The best order of 8 unequal ions on a ring

8 classical particles move on a circle of radius 1: 4 of kind A (charge q = 3), 3 of kind B (charge q = 4) and 1 of kind C (charge q = 6). A pair at chord distance r adds qq′/r. Find the order in the ground state, and enclose its energy E₀.

Bounds, including the cost of other orders, are rounded outwards (lower ones down, upper ones up), and the closest rival's energy down and its slack up. Percentages come from the printed bounds.

Clusters first. Each pair is best off diametrically opposite, which gives AA 6 × 4.5, AB 12 × 6, AC 4 × 9, BB 3 × 8, BC 3 × 12. So E₀ ≥ 195. The sum of a triple's three such pair energies has the minimum (certified as below) AAA 15.5885 (×4), AAB 19.0187 (×18), AAC 25.7330 (×6), ABB 23.0508 (×12), ABC 30.9381 (×12), BBB 27.7128 (×1), BBC 36.8227 (×3). Each pair lies in 6 triples, and dividing the total by 6 gives E₀ ≥ 224.18. The 70 clusters of 4, divided by 15, give 247.16. The 56 clusters of 5, divided by 20, give 266.21.

In a fixed cyclic order a pair's angle θ stays between 0 and 2π, and with r = 2 sin(θ/2) its energy has a second derivative of at least (1/8)qq′. Under shifts δ with Σqδ = 0, the pairs' Taylor terms ½ × (1/8)qq′(δ − δ′)² add up to (15/8)Σqδ², as Σq = 30. So trial angles with net torques G (per radian) bound their whole order by E ≥ E_trial − Σ (2/15)G²/q. Take ABABABAC at 0, 43.4, 86.4, 129.3, 172.2, 215.2, 258.6, 309.3 degrees. For each later particle, a row gives the distance, the pair energy and the torque on that particle, each calculated from the angles.
A₁ | 0.739, 16.227323, 20.389 | 1.369, 6.573689, 3.5 | 1.807, 6.639303, 1.573 | 1.995, 4.510445, 0.154 | 1.906, 6.294648, −0.998 | 1.548, 5.815154, −2.38 | 0.856, 21.020834, −22.185
B₂ | 0.733, 16.371023, 20.78 | 1.363, 11.741226, 6.306 | 1.804, 6.65312, 1.594 | 1.995, 8.020526, 0.287 | 1.906, 6.294648, −0.998 | 1.464, 16.394594, −7.631
A₃ | 0.731, 16.407378, 20.88 | 1.361, 6.610639, 3.557 | 1.804, 6.65312, 1.594 | 1.995, 4.510445, 0.154 | 1.861, 9.669756, −1.9
B₄ | 0.731, 16.407378, 20.88 | 1.363, 11.741226, 6.306 | 1.807, 6.639303, 1.573 | 2, 12, 0
A₅ | 0.733, 16.371023, 20.78 | 1.369, 6.573689, 3.5 | 1.861, 9.669756, 1.9
B₆ | 0.739, 16.227323, 20.389 | 1.464, 16.394594, 7.631
A₇ | 0.856, 21.020834, 22.185
particle | G | slack
A₁ | −0.053 | 0.00012
B₂ | 0.051 | 8.7×10⁻⁵
A₃ | −0.005 | 1.1×10⁻⁶
B₄ | 0 | 0
A₅ | 0.005 | 1.1×10⁻⁶
B₆ | −0.051 | 8.7×10⁻⁵
A₇ | 0.053 | 0.00012
C₈ | 0 | 0
The rows' pair energies sum to 67.081396 + 65.475137 + 43.851338 + 46.787907 + 32.614468 + 32.621917 + 21.020834. The minimum for ABABABAC is therefore in [309.45258, 309.45300].

trial for ABABABAC | lower | upper | gap/E₀
equal spacing | 302.0 | 310.6 | 2.8%
equilibrium rounded to 5° | 304.5 | 309.8 | 1.7%
equilibrium rounded to 1° | 309.32 | 309.47 | 0.048%
equilibrium rounded to 0.1° | 309.45258 | 309.45300 | 0.00014%
Measured from the final upper bound, the cluster bounds leave 37%, 28%, 20% and 14%.

The closest rival, AABBABAC, taken at 0, 39.2, 82.1, 129.4, 172.5, 215.5, 258.9, 309.6, has the torques 0.067, −0.124, 0.083, 0.051, −0.094, −0.002, 0.091, −0.071, so it can't go below its energy less its slack, 309.4686 − 0.0021 = 309.4665. Certifying all 19 orders (up to rotation and reflection) at their equilibria, in interval arithmetic, took 0.04 s. The table has the lowest 14 and the highest two.
rank | order | spacings, each to the nearest degree | E, at least
1 | ABABABAC | 43, 43, 43, 43, 43, 43, 51, 51 | 309.45296
2 | AABBABAC | 39, 43, 47, 43, 43, 43, 51, 50 | 309.4684
3 | AABABBAC | 39, 43, 43, 43, 47, 44, 51, 50 | 309.4743
4 | AABBBAAC | 39, 43, 47, 47, 43, 39, 50, 50 | 309.4895
5 | AABACABB | 39, 43, 43, 51, 51, 44, 47, 43 | 309.4942
6 | AAABBBAC | 39, 39, 43, 47, 48, 44, 51, 50 | 309.5190
7 | AABABABC | 39, 43, 43, 43, 43, 43, 55, 51 | 309.5511
8 | AABABACB | 39, 43, 43, 43, 43, 51, 55, 43 | 309.568
9 | AABABCAB | 39, 43, 43, 43, 55, 51, 43, 43 | 309.574
10 | AABBAABC | 39, 43, 47, 43, 39, 43, 55, 51 | 309.580
11 | AAABBABC | 39, 39, 43, 47, 43, 43, 55, 50 | 309.590
12 | AABAABBC | 39, 43, 43, 39, 43, 48, 56, 51 | 309.610
13 | AAABABBC | 39, 39, 43, 43, 43, 48, 56, 50 | 309.613
14 | AAABBACB | 39, 38, 43, 47, 44, 51, 55, 43 | 309.617
18 | AAABABCB | 39, 38, 43, 43, 43, 56, 55, 43 | 309.700
19 | AAAABBCB | 38, 38, 38, 43, 48, 56, 55, 43 | 309.770
The first equilibrium's energy is at most 309.45297. So 309.45296 ≤ E₀ ≤ 309.45297, and the ground state is ABABABAC. Any inequivalent order costs at least 0.015 more, about 0.0048% of E₀.